Three bosons in a double well, in one dimension

Three bosons (ħ = m = 1) move in the continuum on the whole line, in the potential v(x) = −7/cosh²(x + 1.5) − 7/cosh²(x − 1.5). They have the softened dipolar repulsion w(r) = 1/(r² + 0.5625)^(3/2). E is the lowest level, and E′ the second level.

Bounds, including those on v, orbital energies and Onsager's cost, are rounded outwards (lower ones down, upper ones up). Gaps come from the printed numbers.

Cutting the line at ±7 with Neumann conditions can only lower E, and v ≥ −0.001 outside. With one, two or three particles out there, their repulsion dropped and the rest bounded as below, the energy is at least −10.884 − 0.001 = −10.885, −5.482 − 2 × 0.001 = −5.484 or −3 × 0.001 = −0.003. So a lower bound for |x| < 7 holds on the whole line, up to −10.885.

Inside the cuts, orbitals 1 to 5 have energies of at least −5.482, −5.449, −3.018, −2.588, −1.268. Dropping w gives E ≥ −3 × 5.482 = −16.446.

Onsager: w is positive definite, so the three particles with countercharges 1 and 1 at −1.5 and 1.5 have energy ≥ 0, self-terms included. In place of their repulsion, v gains w(|x + 1.5|) + w(|x − 1.5|), at a cost of ½(3 + 1² + 1²)w(0) + w(3) ≤ 5.960. The new levels inside the cuts give E ≥ −3 × 3.755 − 5.960 = −17.225, worse than dropping w.

A preliminary trial state gives E ≤ −14.91. Bazley's inequality w ≥ P[P(w + c)⁻¹P]⁻¹P − c holds for any projection P and shift c > 0. If P keeps the orbital products with energy under the cutoff −14.91 + 3c, all others stay at or above −14.91, and a finite matrix gives the bound. Projected singly, the pairs in the orbitals (1,1,1), even or odd under exchange, would trade means for harmonic means:
pair | number | ⟨w⟩ | 1/⟨1/(w + 0.3)⟩ − 0.3
(1,1) even | 3 | 0.773 | 0.257
First order is about −16.446 + 3 × 0.773 ≈ −14.127. The cutoff −14.01 keeps four states and gives −15.174. The best trial state's main configurations in the first eight orbitals have these uncertified weights.
orbitals | energy | in that matrix's lowest state | in the best trial state
(1,1,1) | −3 × 5.482 = −16.446 | 0.7599 | 0.7453
(1,2,2) | −5.482 − 2 × 5.449 = −16.380 | 0.2401 | 0.2348
(2,2,5) | −2 × 5.449 − 1.268 = −12.166 | left out | 0.0056
(1,1,5) | −2 × 5.482 − 1.268 = −12.232 | left out | 0.0050
(2,3,4) | −5.449 − 3.018 − 2.588 = −11.055 | left out | 0.0026
(1,3,3) | −5.482 − 2 × 3.018 = −11.518 | left out | 0.0021
(2,2,3) | −2 × 5.449 − 3.018 = −13.916 | left out | 0.0016
all others | – | under 0.0005 | 0.0030

Rayleigh–Ritz with walls at ±7 gives upper bounds, and gaps are relative to w's effect, 1.53.
c | cutoff | Neumann states | lower | upper | gap | time
0.3 | −14.01 | 4 | −15.18 | −14.83 | 23% | 40 ms
0.7 | −12.81 | 10 | −15.09 | −14.83 | 17% | 40 ms
1.5 | −10.41 | 31 | −14.966 | −14.906 | 3.9% | 40 ms
3 | −5.91 | 120 | −14.931 | −14.915 | 1.0% | 60 ms
5 | 0.09 | 493 | −14.9226 | −14.9192 | 0.22% | 0.15 s
7 | 6.09 | 1189 | −14.92090 | −14.91989 | 0.066% | 0.71 s
So −14.92090 ≤ E ≤ −14.91989. The trial state has ⟨Σw⟩ ≈ 1.41 and largest natural occupations 2.494, 0.488, 0.009, 0.006, with 1.50 and 1.50 particles nearest to x = −1.5 and 1.5.

The same method encloses the other states.
state | bound without w (inside the cuts) | main orbitals and weight | lower | upper | minus E
second level | −16.413 | (2,2,2), 73% | −14.8067 | −14.8055 | [0.11319, 0.11540]
third level | −16.380 | (2,2,3), 51% | −12.65402 | −12.65348 | [2.26587, 2.26742]

Other repulsions give:
w | E | E′ − E
0.1/(r² + 0.5625)^(3/2) | [−16.27178, −16.27168] | [0.06887, 0.06907]
0.25/(r² + 0.5625)^(3/2) | [−16.03569, −16.03523] | [0.07491, 0.07587]
0.5/(r² + 0.5625)^(3/2) | [−15.6528, −15.6513] | [0.0849, 0.0881]
1.5/(r² + 0.5625)^(3/2) | [−14.2446, −14.2404] | [0.1458, 0.1550]